A ladder of bounds on the lowest ¹A′, ³A′ and ³A″ levels of LiHeH⁴⁺ (triangle with sides R and 3R/2 at 120°, R = 1.25 bohr)

Two electrons move in the continuum around fixed nuclei: He is a distance R from H and Li is 3R/2 from it, at an angle of 120°, where R = 1.25. In atomic units Ĥ = h₁ + h₂ + 1/r₁₂, with h = −∇²/2 − 2/r_He − 1/r_H − 3/r_Li. Energies omit the nuclear repulsion, 2/1.25 + 3/1.875 + 6/2.7243 ≈ 5.402. The point group is Cs, with He at (1.53, 0, 0), H at (0.47, −0.66, 0) and Li at (−1.18, 0.22, 0). In each of the sectors ¹A′ (totally symmetric), ³A′ and ³A″ (transforming like z), the levels are E₀ ≤ E₁ ≤ …, with each multiplet counted once. Enclose E₀.

Bounds are rounded outwards (lower ones and ρ down, upper ones up). Percentage gaps come from the printed numbers.

The simplest bound unites the centres. With the hydrogen-like g_A = −∇²/2 − 6/r_A, h = (1/3)g_He + (1/6)g_H + (1/2)g_Li, so dropping the repulsion and filling each g's shells gives at least −36 for singlets (1s²) and −22.5 for triplets (1s 2s). The states of h below −1.18 are counted by the eigenvalues above 1 of its Birman–Schwinger kernel. Expanding that in 1518 Sturmians, with a bound on the rest, shows that eigenvalue number 18 is at most 0.977, so there are only 17: 12×a′ + 5×a″. Gaussian orbitals |i⟩ approximate those, and 5×a′ + 2×a″ more allow for correlation. Bounds on their residuals prove h ≥ Σ eᵢ|i⟩⟨i| − 1.18(1 − P), where P projects on all 24. These are the main ones used below, with their radius about the centre of charge, their mean inverse distance from each kind of centre (which shows where they sit) and their e:

orbital | √⟨r²⟩ | ⟨1/r_He⟩ | ⟨1/r_H⟩ | ⟨1/r_Li⟩ | e
1a′ | 1.30 | 0.37 | 0.55 | 2.98 | −5.781
2a′ | 1.52 | 1.80 | 1.03 | 0.44 | −4.039
3a′ | 1.44 | 0.98 | 1.11 | 0.69 | −2.897
4a′ | 1.71 | 0.52 | 0.61 | 0.72 | −2.412
1a″ | 1.8 | 0.47 | 0.59 | 0.71 | −2.392
5a′ | 2.4 | 0.32 | 0.43 | 0.78 | −2.046
2a″ | 2.2 | 0.59 | 0.55 | 0.54 | −1.894
3a″ | 2.6 | 0.39 | 0.46 | 0.42 | −1.497
4a″ | 3.4 | 0.32 | 0.37 | 0.38 | −1.301

¹A′ has 17·18/2 (a′⊗a′) + 7·8/2 (a″⊗a″) = 181 configurations. ³A′ has 17·16/2 (a′⊗a′) + 7·6/2 (a″⊗a″) = 157 configurations. ³A″ has 17·7 (a′⊗a″) = 119 configurations. Without repulsion a configuration has its bare energy, the sum of its e. A state with an electron outside P is only known to lie above −5.781 − 1.18 = −6.961, a ceiling on every bound from these orbitals. Bazley's projection restores part of the repulsion: by Cauchy–Schwarz, 1/r₁₂ is at least the operator that is (Q r₁₂ Q)⁻¹ on a set Q of configurations and 0 elsewhere, so that replacement lowers every level.

Alone in Q, a configuration is lifted by 1/⟨r₁₂⟩, which is less than its true ⟨1/r₁₂⟩, while the others stay at their bare energies. The lowest few are:

sector | configuration | bare | ⟨r₁₂⟩ | bare + 1/⟨r₁₂⟩ | ⟨1/r₁₂⟩
¹A′ | (1a′)² | −5.781 − 5.781 = −11.562 | 0.7360 | −10.20 | 1.86
¹A′ | 1a′ 2a′ | −5.781 − 4.039 = −9.820 | 2.521 | −9.42 | 0.444
¹A′ | 1a′ 3a′ | −5.781 − 2.897 = −8.678 | 1.974 | −8.17 | 0.694
¹A′ | 1a′ 4a′ | −5.781 − 2.412 = −8.193 | 1.799 | −7.64 | 0.741
³A′ | 1a′ 2a′ | −5.781 − 4.039 = −9.820 | 2.537 | −9.43 | 0.425
³A′ | 1a′ 3a′ | −5.781 − 2.897 = −8.678 | 2.037 | −8.19 | 0.591
³A′ | 1a′ 4a′ | −5.781 − 2.412 = −8.193 | 1.876 | −7.66 | 0.646
³A′ | 1a′ 5a′ | −5.781 − 2.046 = −7.827 | 1.935 | −7.31 | 0.617
³A″ | 1a′ 1a″ | −5.781 − 2.392 = −8.173 | 1.864 | −7.64 | 0.647
³A″ | 1a′ 2a″ | −5.781 − 1.894 = −7.675 | 2.492 | −7.27 | 0.505
³A″ | 1a′ 3a″ | −5.781 − 1.497 = −7.278 | 2.713 | −6.91 | 0.421
³A″ | 1a′ 4a″ | −5.781 − 1.301 = −7.082 | 3.281 | −6.78 | 0.375

With Q made of all configurations of the lowest orbitals (15 s in all), each sector's first two levels are bounded as follows:

orbitals | size of Q in ¹A′ | E₀ ≥ | E₁ ≥ | size of Q in ³A′ | E₀ ≥ | E₁ ≥ | size of Q in ³A″ | E₀ ≥ | E₁ ≥
1 | 1 | −10.204 | −9.820 | 0 | −9.820 | −8.678 | 0 | −8.173 | −7.675
2 | 3 | −10.200 | −9.418 | 1 | −9.426 | −8.678 | 0 | −8.173 | −7.675
3 | 6 | −10.187 | −9.405 | 3 | −9.417 | −8.193 | 0 | −8.173 | −7.675
4 | 10 | −10.183 | −9.402 | 6 | −9.415 | −8.166 | 0 | −8.173 | −7.675
6 | 16 | −10.158 | −9.401 | 10 | −9.414 | −8.165 | 5 | −7.675 | −7.634
9 | 31 | −10.154 | −9.398 | 22 | −9.411 | −8.156 | 14 | −7.635 | −7.278
13 | 61 | −10.145 | −9.398 | 48 | −9.411 | −8.142 | 30 | −7.634 | −7.216
17 | 93 | −10.142 | −9.397 | 76 | −9.410 | −8.142 | 60 | −7.625 | −7.207
20 | 126 | −10.094 | −9.394 | 106 | −9.408 | −8.137 | 84 | −7.622 | −7.193
24 | 181 | −10.017 | −9.390 | 157 | −9.407 | −8.124 | 119 | −7.613 | −7.183

For a normalized ψ of K symmetrized correlated Gaussians, λ = ⟨Ĥ⟩ is an upper bound and r = (Ĥ − λ)ψ is the residual. If λ < ρ ≤ E₁, then (Ĥ − E₀)(Ĥ − ρ) ≥ 0, which gives Temple's E₀ ≥ λ − ‖r‖²/(ρ − λ). Even with half its kinetic energy, h is certified to stay above −11.9. So with T the electrons' kinetic energy and any s > 0, Ĥ + c ≥ (T + s)/2 for c = 23.8 + s/2. Dividing the product by Ĥ + c discounts the residual's short wavelengths, and gives the weighted bound E₀ ≥ λ − μ(ρ + c)/(ρ − λ) for a certified μ ≥ 2⟨r|(T + s)⁻¹|r⟩. Both norms are rounded up far enough to cover the rounding of λ.

¹A′ has ρ = −9.39, s = 5 and c = 26.3:

K | λ | ‖r‖² | μ | Temple's bound | weighted bound | seconds
4 | −9.798 | 23.1 | 0.115 | −66.5 | −14.565 | 0.2
8 | −9.842 | 13.3 | 0.0317 | −39.3 | −11.028 | 0.4
16 | −9.858 | 8.92 | 0.0122 | −29.0 | −10.299 | 1
32 | −9.8635 | 4.01 | 0.00176 | −18.34 | −9.9264 | 1.8
64 | −9.86424 | 1.56 | 0.000221 | −13.16 | −9.87213 | 5.0
128 | −9.864323 | 0.659 | 1.90×10⁻⁵ | −11.26 | −9.865001 | 14
256 | −9.864330 | 0.322 | 2.82×10⁻⁶ | −10.544 | −9.864431 | 47

In the last row ρ − λ = 0.474330, so the weighted bound subtracts 2.82×10⁻⁶·16.91/0.474330 ≤ 0.000101.

³A′ has ρ = −8.124, s = 5 and c = 26.3:

K | λ | ‖r‖² | μ | Temple's bound | weighted bound | seconds
4 | −9.264 | 20.8 | 0.204 | −27.6 | −12.517 | 0.2
8 | −9.360 | 14.3 | 0.0664 | −21.0 | −10.337 | 0.4
16 | −9.389 | 9.10 | 0.0150 | −16.59 | −9.605 | 0.8
32 | −9.3957 | 4.02 | 0.00236 | −12.56 | −9.4295 | 1.6
64 | −9.39676 | 1.64 | 0.000293 | −10.69 | −9.40095 | 4.3
128 | −9.396873 | 0.647 | 3.01×10⁻⁵ | −9.906 | −9.397303 | 12
256 | −9.3968832 | 0.319 | 4.48×10⁻⁶ | −9.648 | −9.3969472 | 45

In the last row ρ − λ = 1.2728832, so the weighted bound subtracts 4.48×10⁻⁶·18.176/1.2728832 ≤ 0.0000640.

³A″ has ρ = −7.183, s = 5 and c = 26.3:

K | λ | ‖r‖² | μ | Temple's bound | weighted bound | seconds
4 | −7.506 | 16.6 | 0.107 | −58.9 | −13.839 | 0.3
8 | −7.575 | 10.3 | 0.0369 | −33.9 | −9.375 | 0.6
16 | −7.594 | 5.42 | 0.00945 | −20.8 | −8.034 | 1.4
32 | −7.5986 | 3.27 | 0.00178 | −15.47 | −7.6805 | 3.1
64 | −7.5994 | 1.53 | 0.000352 | −11.28 | −7.6156 | 7.4
128 | −7.59957 | 0.685 | 0.000120 | −9.25 | −7.60508 | 20
256 | −7.59960 | 0.597 | 3.22×10⁻⁵ | −9.04 | −7.60108 | 71

In the last row ρ − λ = 0.41660, so the weighted bound subtracts 3.22×10⁻⁵·19.117/0.41660 ≤ 0.00148.

Here are the lower bounds together. In brackets is each one's gap to the best upper bound, relative to the ionization energy (the ion's ground energy, from a separate trial function, less this level's upper bound: −5.777 + 9.864 = 4.087 for ¹A′, −5.777 + 9.396 = 3.619 for ³A′, −5.777 + 7.599 = 1.822 for ³A″).

method | ¹A′ | ³A′ | ³A″
united centres | −36 (639%) | −22.5 (362%) | −22.5 (818%)
bare | −11.562 (42%) | −9.820 (12%) | −8.173 (31%)
Bazley, one configuration | −10.204 (8.3%) | −9.426 (0.80%) | −7.675 (4.1%)
Bazley, 24 orbitals | −10.017 (3.7%) | −9.407 (0.28%) | −7.613 (0.74%)
Temple | −10.544 (17%) | −9.648 (6.9%) | −9.04 (79%)
weighted | −9.864431 (0.0025%) | −9.3969472 (0.0018%) | −7.60108 (0.081%)
E₀ ∈ | [−9.864431, −9.864330] | [−9.3969472, −9.3968832] | [−7.60108, −7.59960]

³A′ − ¹A′ is in [0.4673828, 0.4675478], and the first row whose bound on ³A′ proves that order is "bare". ³A″ − ¹A′ is in [2.263250, 2.264831], and the first row whose bound on ³A″ proves that order is "bare". Adding at least 5.402 for the centres puts ¹A′ above −4.463, at least 2.759 above separated ground-state Li⁺ + He²⁺ + H⁺ (at most −(3 − 5/16)² ≤ −7.222, by a screened 1s² trial function). Adding at least 5.402 for the centres puts ³A′ above −3.995, at least 2.505 above separated ground-state Li²⁺ + He⁺ + H⁺ (−9/2 − 2 = −6.5). The lowest triplet is ³A′, as the same methods give ³A″ ≥ −7.60108. The last trial functions have these means, which are not bounds (Σ runs over the electrons, and equivalent centres are averaged):

state | kinetic energy | r₁₂ | 1/r₁₂ | Σ1/r_He | Σ1/r_H | Σ1/r_Li
¹A′ | 7.057 | 0.943 | 1.492 | 0.799 | 1.145 | 5.224
³A′ | 6.439 | 2.62 | 0.407 | 2.252 | 1.525 | 3.404
³A″ | 5.399 | 2.36 | 0.497 | 0.932 | 1.162 | 3.490